Density-matrix bounds for SiF⁺ as the orbital space grows

The bond length is set to 1.57 Å. H(M) is the Coulomb Hamiltonian of 10 electrons in the 5 highest filled orbitals of restricted Hartree–Fock/cc-pVDZ and the first M − 5 of their MP2 natural virtual orbitals, with 6 inner orbitals (4 a₁, 1 b₁, 1 b₂) kept full. This finite model is defined by its integrals in double precision, and its lower bounds say nothing about the continuum.

Orbitals (C2v labels; main atomic weights; outer means beyond the valence shells):
1 (a₁): σ on F; F 2s 87%
2 (a₁): σ; F 2p 78%, Si 3s 15%
3 (b₁), 4 (b₂): F 2pπ
5 (a₁): σ on Si; Si 3s 71%, Si 3p 17%
6 (b₁), 7 (b₂): Si 3pπ
8 (a₁): partly outer σ
9 (b₁), 10 (b₂): outer π
11 (a₁): outer F sσ

E(M) is its lowest singlet eigenvalue, in millihartree (mEh) from the Hartree–Fock determinant Φ, at −388.0961 hartree. How tight are the lower bounds at M = 7, 8, 10 and 11, and does a bound for one space hold in the next?

Energy bounds are rounded outwards (lower ones down, upper ones up), and the tabulated MP2, CCSD and CCSD(T) energies towards E. The gaps and percentages that follow come from the printed numbers.

⟨H⟩ is linear in the one- and two-electron density matrices (the moments), so its minimum under conditions that every state obeys is a lower bound, here certified in interval arithmetic. The minimizing moments are called the optimum. With annihilators a, occupations n = a†a and their total N, ⟨B†B⟩ ≥ 0 for any linear combination B of monomials aa (D), a†a† (Q) or a†a (G). For aaa (T1) or a†aa (T2), the three-electron terms cancel in ⟨B†B + BB†⟩ ≥ 0. The moments are spin-invariant, and obey the sum rules ⟨X(N − 10)⟩ = ⟨XS_z⟩ = 0 for X = 1 or a†a.

The MP2 occupations of orbitals 6 to 11 are 0.030, 0.030, 0.027, 0.011, 0.011, 0.0091. Full CI gives the trial states Ψ, which are numerically exact.
M | determinants | totally symmetric singlet functions | distinct moments | E ≤
7 | C(7,5)² = 441 | 60 | 209 | −44.2312
8 | C(8,5)² = 3,136 | 328 | 352 | −93.501
10 | C(10,5)² = 63,504 | 4,984 | 755 | −137.030
11 | C(11,5)² = 213,444 | 15,548 | 1,111 | −169.92

Lower bounds, each with its gap over the correlation energy −E(M) and its seconds (– was not run):
M | DQ | DQG | DQG+T1 | DQG+T1+T2
7 | −132.4 (199%, 0.06) | −45.418 (2.7%, 0.2) | −44.772 (1.2%, 0.2) | −44.2875 (0.13%, 1.2)
8 | −538 (475%, 0.1) | −97.92 (4.7%, 0.2) | −96.08 (2.8%, 0.5) | −93.748 (0.26%, 3.2)
10 | −1335 (874%, 0.4) | −147.95 (8.0%, 0.9) | −141.99 (3.6%, 1.8) | −137.439 (0.30%, 18)
11 | −2097 (1134%, 0.8) | −188.21 (11%, 1.4) | −178.23 (4.9%, 3.8) | –

At M = 7 (moments are uncertified), the DQG optimum violates T1, for example on orbitals 3, 4 [F 2pπ] and 6, 7 [Si 3pπ]. Take B₁ = a₆↑a₄↓a₄↑, B₂ = a₇↓a₄↑a₃↑ and B₃ = a₆↑a₃↓a₃↑ (braces are anticommutators).
rounded mean of | Ψ | DQG
{B₁†, B₁} = n₄↑n₄↓n₆↑ + (1−n₄↑)(1−n₄↓)(1−n₆↑) = 1 − n₄↑ − n₄↓ − n₆↑ + n₄↑n₄↓ + n₄↑n₆↑ + n₄↓n₆↑ | 0.01043 | 0.01107
{B₂†, B₂} = n₃↑n₄↑n₇↓ + (1−n₃↑)(1−n₄↑)(1−n₇↓) | 0.00493 | 0.00378
{B₃†, B₃} = n₃↑n₃↓n₆↑ + (1−n₃↑)(1−n₃↓)(1−n₆↑) | 0.00092 | 0.00058
{B₁†, B₂} = −[n₄↑ + (1−n₄↑)]a†₄↓a†₆↑a₇↓a₃↑ = −a†₄↓a†₆↑a₇↓a₃↑ | −0.00625 | −0.00650
{B₁†, B₃} = [n₆↑ + (1−n₆↑)]a†₄↑a†₄↓a₃↓a₃↑ = a†₄↑a†₄↓a₃↓a₃↑ | 0.00086 | 0.00117
{B₂†, B₃} = [n₃↑ + (1−n₃↑)]a†₄↑a†₇↓a₆↑a₃↓ = a†₄↑a†₇↓a₆↑a₃↓ | −0.00054 | −0.00117
For B = B₁ + 2B₂ + B₃, the last column gives ⟨B†B + BB†⟩ = 0.01107 + 4×0.00378 + 0.00058 − 4×0.00650 + 2×0.00117 − 4×0.00117 = −0.00157, against 0.00563 in Ψ. Alone, this 3×3 block gives E ≥ −45.396, closing 1.9% of the gap.

At M = 7, the DQG optimum violates T2, for example on orbitals 3, 4 [F 2pπ] and 6, 7 [Si 3pπ]. Take B₁ = a†₇↓a₆↑a₄↑ and B₂ = a†₇↓a₇↑a₃↑.
rounded mean of | Ψ | DQG
{B₁†, B₁} = n₄↑n₆↑(1−n₇↓) + (1−n₄↑)(1−n₆↑)n₇↓ = n₇↓ + n₄↑n₆↑ − n₄↑n₇↓ − n₆↑n₇↓ | 0.01041 | 0.01063
{B₂†, B₂} = n₃↑n₇↑(1−n₇↓) + (1−n₃↑)(1−n₇↑)n₇↓ | 0.00588 | 0.00539
{B₁†, B₂} = [(1−n₇↓) + n₇↓]a†₄↑a†₆↑a₇↑a₃↑ = a†₄↑a†₆↑a₇↑a₃↑ | 0.00750 | 0.00791
In the last column the cross term's size exceeds the Cauchy–Schwarz limit √(0.01063×0.00539) = 0.00757. For B = 2B₁ − 3B₂, ⟨B†B + BB†⟩ = 4×0.01063 + 9×0.00539 − 12×0.00791 = −0.00389, against 0.00456 in Ψ. Alone, this 2×2 block gives E ≥ −45.374, closing 3.7% of the gap.

At M = 8, the DQG optimum violates T1, for example on orbitals 2 [σ], 3, 4 [F 2pπ], 5 [σ on Si] and 6, 7 [Si 3pπ]. Take B₁ = a₅↑a₄↑a₃↑, B₂ = a₇↑a₆↑a₂↑ and B₃ = a₇↑a₆↑a₅↑, with {B₁†, B₂} = 0.
rounded mean of | Ψ | DQG
{B₁†, B₁} = n₃↑n₄↑n₅↑ + (1−n₃↑)(1−n₄↑)(1−n₅↑) = 1 − n₃↑ − n₄↑ − n₅↑ + n₃↑n₄↑ + n₃↑n₅↑ + n₄↑n₅↑ | 0.9751 | 0.9749
{B₂†, B₂} = n₂↑n₆↑n₇↑ + (1−n₂↑)(1−n₆↑)(1−n₇↑) | 0.0070 | 0.0080
{B₃†, B₃} = n₅↑n₆↑n₇↑ + (1−n₅↑)(1−n₆↑)(1−n₇↑) | 0.0035 | 0.0021
{B₁†, B₃} = [n₅↑ + (1−n₅↑)]a†₃↑a†₄↑a₇↑a₆↑ = a†₃↑a†₄↑a₇↑a₆↑ | 0.0365 | 0.0361
{B₂†, B₃} = [n₆↑n₇↑ − (1−n₆↑)(1−n₇↑)]a†₂↑a₅↑ = −(1 − n₆↑ − n₇↑)a†₂↑a₅↑ | 0.0029 | 0.0042
For B = B₁ + 8B₂ − 17B₃, the last column gives ⟨B†B + BB†⟩ = 0.9749 + 64×0.0080 + 289×0.0021 − 34×0.0361 − 272×0.0042 = −0.2760, against 0.4048 in Ψ. Alone, this 3×3 block gives E ≥ −97.76, closing 3.6% of the gap.

At M = 8, the DQG optimum violates T2, for example on orbitals 2 [σ], 3 [F 2pπ], 5 [σ on Si], 6 [Si 3pπ] and 8 [partly outer σ]. Take B₁ = a†₆↓a₅↑a₂↑, B₂ = a†₅↓a₆↑a₅↑ and B₃ = a†₃↓a₈↑a₅↑.
rounded mean of | Ψ | DQG
{B₁†, B₁} = n₂↑n₅↑(1−n₆↓) + (1−n₂↑)(1−n₅↑)n₆↓ = n₆↓ + n₂↑n₅↑ − n₂↑n₆↓ − n₅↑n₆↓ | 0.9783 | 0.9788
{B₂†, B₂} = n₅↑(1−n₅↓)n₆↑ + (1−n₅↑)n₅↓(1−n₆↑) | 0.0025 | 0.0018
{B₃†, B₃} = (1−n₃↓)n₅↑n₈↑ + n₃↓(1−n₅↑)(1−n₈↑) | 0.0030 | 0.0016
{B₁†, B₂} = [n₅↑ + (1−n₅↑)]a†₂↑a†₅↓a₆↓a₆↑ = a†₂↑a†₅↓a₆↓a₆↑ | 0.0091 | 0.0138
{B₁†, B₃} = −[n₅↑ + (1−n₅↑)]a†₂↑a†₃↓a₈↑a₆↓ = −a†₂↑a†₃↓a₈↑a₆↓ | 0.0378 | 0.0424
{B₂†, B₃} = −[n₅↑ + (1−n₅↑)]a†₃↓a†₆↑a₈↑a₅↓ = −a†₃↓a†₆↑a₈↑a₅↓ | −0.0003 | −0.0008
For B = B₁ − 7B₂ − 14B₃, the last column gives ⟨B†B + BB†⟩ = 0.9788 + 49×0.0018 + 196×0.0016 − 14×0.0138 − 28×0.0424 − 196×0.0008 = −0.1566, against 0.4442 in Ψ. Alone, this 3×3 block gives E ≥ −97.86, closing 1.4% of the gap.

The best bounds enclose the fall in E at each step. The last two columns name the first trial state that lies below the smaller space's lower bound.
step | at least | at most | undercuts DQG | undercuts DQ
7 → 8 | −44.2875 − (−93.501) = 49.2135 | −44.2312 − (−93.748) = 49.5168 | M = 8 | M = 10
8 → 10 | −93.748 − (−137.030) = 43.282 | −93.501 − (−137.439) = 43.938 | M = 10 | none here
10 → 11 | −137.439 − (−169.92) = 32.481 | −137.030 − (−178.23) = 41.2 | M = 11 | none here
So a bound does not carry over: the best one for M = 7, 8 or 10 is provably false in the next space.

Floating-point approximations, and the side of E(M) on which the bounds put them:
M | MP2 | CCSD | CCSD(T)
7 | −38.7 above | −42.91 above | −44.111 above
8 | −92.91 above | −90.9 above | −93.549 undecided
10 | −122.4 above | −135.0 above | −136.63 above
11 | −158.5 above | −167.5 above | −169.35 above
With all 21 virtual orbitals, MP2 gives −250.1.